Stretching zero-point energy of nitrosoethane

Consider the 8 bonds of nitrosoethane (SMILES CCN=O), with the dihedral O–N–C–C near 125°, leaving out all other motion: 1 is N–O (1.201 Å, a = 2.39 Å⁻¹); 2 is C–N (1.487 Å, a = 2.28 Å⁻¹); 3 is C–C (1.526 Å, a = 1.74 Å⁻¹); 4 is C–H (1.103 Å, a = 1.95 Å⁻¹); 5 is C–H (1.105 Å, a = 1.95 Å⁻¹); 6 is C–H (1.101 Å, a = 1.93 Å⁻¹); 7 is C–H (1.101 Å, a = 1.93 Å⁻¹); 8 is C–H (1.100 Å, a = 1.93 Å⁻¹). With Δrᵢ a bond's extension and aᵢ its Morse parameter, let xᵢ = aᵢΔrᵢ ∈ ℝ, pᵢ = −i∂/∂xᵢ and yᵢ = 1 − exp(−xᵢ). Wilson's kinetic matrix and B3LYP/def2-SVP force constants, rounded and without couplings under 0.4%, give symmetric matrices g and f. In cm⁻¹, H = p·gp + y·fy, with

p·gp = 12.9p₁² + 13.6p₂² + 8.51p₃² + 68.9(p₄² + p₅²) + 67.5(p₆² + p₇² + p₈²) − 5.4p₁p₂ − 3.7p₂p₃ − 4.1p₂p₄ − 3.1p₂p₅ − 3.8p₃p₄ − 3.3(p₃p₅ + p₃p₇ + p₃p₈ + p₆p₇ + p₆p₈ + p₇p₈) − 3.4p₃p₆ − 3.6p₄p₅,
y·fy = 59300y₁² + 16700y₂² + 37400y₃² + 34300y₄² + 34000y₅² + 35800y₆² + 36000y₇² + 36100y₈² + 11000y₁y₂ + 440y₁y₄ + 3200y₂y₃ + 1100(y₂y₄ + y₃y₇) + 1200(y₂y₅ + y₃y₆) − 240y₂y₇ − 200y₂y₈ + 710y₃y₄ + 1300y₃y₅ + 760y₃y₈ + 300y₆y₇ + 310y₆y₈.

Bound its lowest eigenvalue E. All claims are about this model, not about experiment.

Bounds, including any figure marked "at least", are rounded outwards (lower ones down, upper ones up); within lower bounds, ε and d·η/2 are rounded up, and the bonds' energies down. The percentages below come from the printed numbers.

Uncoupled, each bond would be a Morse oscillator with energy √(gᵢᵢfᵢᵢ) − gᵢᵢ/4, in all 871.401 + 473.171 + 562.030 + 1520.068 + 1513.330 + 1537.635 + 1541.971 + 1544.134 = 9563.740. Since |2gᵢⱼpᵢpⱼ| ≤ ε(gᵢᵢpᵢ² + gⱼⱼpⱼ²) for ε = |gᵢⱼ|/√(gᵢᵢgⱼⱼ), and likewise for f, paying for the cross terms leaves the shares (0.796, 0.506, 0.471, 0.827, 0.853, 0.879, 0.881, 0.881) of the gᵢᵢ and (0.82, 0.701, 0.863, 0.962, 0.955, 0.973, 0.975, 0.979) of the fᵢᵢ. So E ≥ 704.05 + 282.11 + 358.67 + 1356.94 + 1366.72 + 1422.78 + 1429.88 + 1434.85 = 8356, and with one quantum in bond 2 the next level is at least 8909.9.

Completing a square with any vector field F(x) gives p·gp ≥ div F − F·g⁻¹F. Take F = N(y − η) for a matrix N with diagonal d, so that div F = Σdᵢ(1 − yᵢ), and put η = f⁻¹d/2. What remains is a quadratic form, and

E ≥ tr N − d·η/2 whenever f − Nᵀg⁻¹N ⪰ 0.

For N = diag(830, 378.9, 383.5, 1442.4, 1452.5, 1483.3, 1483.4, 1484.3) that matrix has the pivots 3480, 5180, 18300, 3080, 1920, 2570, 2110, 9.75, and E ≥ 8938.3 − 80.66. The choice N = √(gf) makes the matrix vanish. Its trace is half the sum of the harmonic frequencies 899.3, 1123.8, 1727.5, 3025.5, 3047.5, 3108.4, 3141.5, 3157.9, which before their rounding is at least 9615.73. It has d = (866.82, 455.74, 554.89, 1536.32, 1529.72, 1553.74, 1558.15, 1560.36) and η = (0.00632, 0.00979, 0.00552, 0.0221, 0.0222, 0.0214, 0.0215, 0.0215), whose unrounded values give d·η/2 ≤ 90.67.

From above, take the product of exp(−bᵢ(1 − mᵢ)xᵢ + bᵢyᵢ), with b = (67.8, 35.04, 66.29, 22.31, 22.21, 23.03, 23.09, 23.13) and means ⟨y⟩ = m = (0.00633, 0.0104, 0.00562, 0.0221, 0.0222, 0.0214, 0.0215, 0.0215). Its energy is 4737.57 (kinetic) + 4738.04 (variances) + 90.90 (m·fm). Ritz's method multiplies it by polynomials in y. Each distance below is to the best opposite bound, 9525.06 or 9525.25, relative to the anharmonic correction 90.67.

method | bound | distance | time
N diagonal | ≥ 8857.64 | 736% | 50 ms
N on bonds that meet (34 entries) | ≥ 9512.9 | 14% | 80 ms
N full (64 entries) | ≥ 9525.06 | 0.21% | 40 ms
degree 0 (1 function) | ≤ 9566.6 | 46% | 60 ms
degree 2 (45 functions) | ≤ 9526.8 | 1.9% | 80 ms
degree 4 (495 functions) | ≤ 9525.31 | 0.28% | 100 ms
degree 6 (3003 functions) | ≤ 9525.25 | 0.21% | 300 ms

Temple's inequality cannot start, since 8909.9 is 615 below the trial energy. So 9525.06 ≤ E ≤ 9525.25 for nitrosoethane, and the uncoupled value is too high by at least 38.

Forcing some entries of N to zero, and maximizing its trace again, shows what the 5 kinds of pair with the largest |NᵢⱼNⱼᵢ| are worth; the loss is the fall in the lower bound. Couplings are relative to the geometric mean of the diagonal, and the correlation of the y's is the Ritz state's.

pairs | bonds | in g | in f | correlation | loss
(1,2) | N–O, C–N | −0.204 | 0.175 | −0.180 | 18
(2,3) | C–N, C–C | −0.172 | 0.064 | −0.121 | 53
(3,4) | C–C, C–H | −0.078 | 0.010 | −0.039 | 61
(3,8) | C–C, C–H | −0.069 | 0.010 | −0.036 | 49
(4,5) | C–H, C–H | −0.026 | 0 | −0.013 | 40

For other masses, recalculate the full N, and the Ritz value at degree 6 with b and m adapted to the new g. A deuteron on bond 4 makes g₄₄ = 37.12 and 9121.78 ≤ E ≤ 9121.98. A deuteron on bond 5 makes g₅₅ = 37.12 and 9124.11 ≤ E ≤ 9124.31. A deuteron on bond 6 makes g₆₆ = 36.37 and 9118.07 ≤ E ≤ 9118.26. A deuteron on bond 7 makes g₇₇ = 36.37 and 9117.04 ≤ E ≤ 9117.23. A deuteron on bond 8 makes g₈₈ = 36.37 and 9116.50 ≤ E ≤ 9116.69. In this model deuterium therefore prefers bond 8 (C–H), by at least 0.35 cm⁻¹.

Gaps and ratios use the printed bounds unless stated. Intermediate decimals and uncertified values are each rounded from full precision. The final lower bound is that of the full N, kept to eight decimals.